Entropy of a five-state model with exclusions on the square lattice

Each site of the infinite square lattice is in one of the states a, b, c, d, e. Nearest neighbours may not form the pairs ae, bb, bd, cc, cd, dd or ee, in either order. All allowed configurations have weight 1. Bound κ = lim Z^(1/N), where Z sums these weights on a rectangle of N sites with free boundaries. The entropy per site is ln κ.

Bounds are rounded outwards (lower ones down, upper ones up), and the gaps between them come from the printed numbers.

Let λₙ and μₙ be the growth factors of Z per row on an open strip and on a cylinder, with rows of n sites. Building Z column by column instead uses a matrix S that is symmetric, because the weights are mirror symmetric. Rayleigh's principle for S, with half of a strip as trial vector, gives κ^(n−m) ≥ λₙ/λₘ for odd m < n, and tr Sⁿ gives κⁿ ≤ μₙ for even n (Calkin–Wilf).

Each growth factor is the top eigenvalue of a transfer matrix T. Rows equivalent under spatial symmetry or exchanging b with c form one class. Entry (i, j) sums the weights of all rows of class j that can follow one of class i. Rows that are forbidden, or that nothing can follow, are left out.

Strip of 1, on a, b, d, e: T = [1 2 1 0; 1 1 0 1; 1 0 0 1; 0 2 1 0] has the characteristic factor x⁴ − 2x³ − 5x² + 5x − 1, so λ₁ ≈ 3.1215.
Strip of 2, on aa, ab, ad, bc, be, de: T = [1 4 2 2 0 0; 1 3 1 1 2 1; 1 2 1 0 2 1; 1 2 0 1 2 0; 0 2 1 1 2 1; 0 2 1 0 2 1] maps (23, 22, 17, 15, 16, 14) to (175, 167, 130, 114, 122, 107), so 167/22 ≤ λ₂ ≤ 130/17. Numerically, λ₂ ≈ 7.6116. Closing it changes nothing, so μ₂ = λ₂.
Cylinder of 3, on aaa, aab, aad, abc, bce: T = [1 6 3 6 0; 1 5 2 4 2; 1 4 2 2 2; 1 4 1 3 2; 0 2 1 2 2] has the characteristic factor x³ − 12x² + 29, so μ₃ ≈ 11.791.

Each eigenvalue lies between a Rayleigh quotient and the largest ratio (Tv)ᵢ/vᵢ of a positive vector (Collatz–Wielandt), and what follows uses those enclosures unrounded, or the exact values. The table takes the best m, and gives the least gap so far in ln κ over the entropy, Δ ≈ 0.92 per site. The time at n = 5 includes finding μ₅.
n | m | κ ≥ | κ ≤ | gap/Δ | time
2 | 1 | 2.4384 | 2.7590 | 13% | <0.01 s
3 | 1 | 2.4576 | – | 13% | <0.01 s
4 | 3 | 2.4859 | 2.5500 | 2.8% | 0.01 s
5 | 3 | 2.4888 | – | 2.6% | 0.05 s
6 | 5 | 2.4961 | 2.5261 | 1.3% | 0.4 s
7 | 5 | 2.4978 | – | 1.2% | 0.5 s
8 | 7 | 2.5024 | 2.5198 | 0.75% | 16 s

Parity matters here: μ₃^(1/3) = 2.276 is below κ. The trial vector may also weight the states a, b, c, d, e along each side of the strip: (15, 12, 12, 13, 15) lifts √(λ₃/λ₁) from 2.4576 to 2.4639, and (1, 7, 7, 50, 1) lifts √(λ₅/λ₃) from 2.4888 to 2.5030.

Altogether 2.5030 ≤ κ ≤ 2.5198, so 0.9174 ≤ ln κ ≤ 0.9242. With activities exp(∓0.2) for state a, μ₈ gives κ ≤ 2.3791 and κ ≤ 2.7163. By convexity, with κ ≥ 2.5030, its share ρ of the sites obeys 0.25 ≤ ρ ≤ 0.41.